Where the heavier nuclei go in HeH₄⁵⁺ as a piece of the face-centred cubic lattice

Sites 1–5 are fixed at (0,0,1), (0,1,0), (0,2,1), (1,0,2) and (2,1,2), in units of 2.2/√2. Arrangement I has He on 1; II has He on 2; III has He on 3; IV has He on 4; V has He on 5. The other sites hold protons. An electron in ℝ³ has H = −½Δ − Σ Zᵢ/rᵢ in atomic units, Zᵢ being the 5 charges and rᵢ its distances to them. How do I, II, III, IV and V rank by the ground energy E, and by E + U with the nuclear repulsion U?

Bounds are rounded outwards (lower ones down, upper ones up). Differences and the percentage come from the printed bounds.

First, each one's point group, its repulsion, and the upper bound from an atomic orbital exp(−Zᵢrᵢ) on the best site:
I (C₁): U = 6/2.2 + 2/√9.68 + 5/√14.52 + 1/4.4 is in [4.90952, 4.90953]. Site 1 feels the potential 2/2.2 + 1/3.11 + 1/3.81 ≈ 1.49, and gives E ≤ −3.49.
II (C₁): U = 6/2.2 + 1/√9.68 + 5/√14.52 + 2/4.4 is in [4.81539, 4.81540]. Site 2 feels the potential 2/2.2 + 1/3.81 + 1/4.4 ≈ 1.40, and gives E ≤ −3.39.
III (C₁): U = 5/2.2 + 2/√9.68 + 6/√14.52 + 1/4.4 is in [4.71741, 4.71742]. Site 3 feels the potential 1/2.2 + 1/3.11 + 2/3.81 ≈ 1.30, and gives E ≤ −3.30.
IV (C₁): U = 6/2.2 + 1/√9.68 + 6/√14.52 + 1/4.4 is in [4.85054, 4.85055]. Site 4 feels the potential 2/2.2 + 2/3.81 ≈ 1.43, and gives E ≤ −3.43.
V (C₁): U = 5/2.2 + 1/√9.68 + 6/√14.52 + 2/4.4 is in [4.62327, 4.62328]. Site 5 feels the potential 1/2.2 + 2/3.81 + 1/4.4 ≈ 1.21, and gives E ≤ −3.20.

By Lieb's monotonicity theorem, E can't fall if none of the 10 distances shrinks. No matching of equal nuclei does that for any two of I, II, III, IV and V.

Write E = −k²/2. Relative to −½Δ + k²/2, each k/rᵢ has the eigenvalue 1/n on the nth shell of Sturmians (hydrogen orbitals with exponent k) about its site. Raising these to 1/(N+1) past shell N can only strengthen the attraction, and dropping them only weaken it, so finite matrices enclose E (Birman–Schwinger). The table has these enclosures, and how many of the 10 pairs they order.
N | I | II | III | IV | V | by E | by E+U | time
2 | [−5.56, −2.20] | [−5.56, −2.19] | [−5.56, −2.12] | [−5.56, −2.18] | [−5.56, −2.10] | 0 | 0 | 0.2 s
4 | [−4.04, −2.89] | [−4.04, −2.79] | [−3.99, −2.65] | [−4.04, −2.81] | [−3.98, −2.53] | 0 | 0 | 0.3 s
6 | [−3.69, −3.26] | [−3.65, −3.11] | [−3.56, −3.03] | [−3.66, −3.17] | [−3.51, −2.88] | 0 | 0 | 0.8 s
9 | [−3.58, −3.42] | [−3.50, −3.31] | [−3.41, −3.21] | [−3.52, −3.35] | [−3.33, −3.10] | 3 | 0 | 9.1 s

N = 9 leaves open I/II, I/IV, II/III, II/IV, II/V, III/IV, III/V in E, and I/II, I/III, I/IV, I/V, II/III, II/IV, II/V, III/IV, III/V, IV/V in E + U. The ground state is invariant under its point group, and the same shells give a floor ρ under the second invariant level. So an invariant Gaussian trial function with variance σ² has Temple's E ≥ ⟨H⟩ − σ²/(ρ − ⟨H⟩).
I: 565 functions (21 s) give E ≤ ⟨H⟩ ≤ −3.513082 and σ² ≤ 0.000130; with ρ = −2.41, E(I) ≥ −3.513082 − 0.000130/1.103082 ≥ −3.51320.
II: 565 functions (23 s) give E ≤ ⟨H⟩ ≤ −3.424859 and σ² ≤ 0.000127; with ρ = −2.47, E(II) ≥ −3.424859 − 0.000127/0.954859 ≥ −3.42500.
III: 565 functions (23 s) give E ≤ ⟨H⟩ ≤ −3.323804 and σ² ≤ 0.000110; with ρ = −2.49, E(III) ≥ −3.323804 − 0.000110/0.833804 ≥ −3.32394.
IV: 565 functions (21 s) give E ≤ ⟨H⟩ ≤ −3.453017 and σ² ≤ 0.000124; with ρ = −2.48, E(IV) ≥ −3.453017 − 0.000124/0.973017 ≥ −3.45315.
V: 565 functions (22 s) give E ≤ ⟨H⟩ ≤ −3.228990 and σ² ≤ 0.000105; with ρ = −2.48, E(V) ≥ −3.228990 − 0.000105/0.74899 ≥ −3.22914.

With the best bounds above, the differences in E are IV − I in [0.05993, 0.06019], II − IV in [0.02801, 0.02830], III − II in [0.10091, 0.10120] and V − III in [0.09466, 0.09495]. So I < IV < II < III < V. The widest enclosure is 0.053% of the least difference between I and V, 0.283942. The differences in E + U are III − II in [0.00292, 0.00323], V − III in [0.00051, 0.00082], I − V in [0.00203, 0.00232] and IV − I in [0.00094, 0.00122]. So II < III < V < I < IV. I beats IV, II beats III, II beats V and III beats V in spite of more repulsion.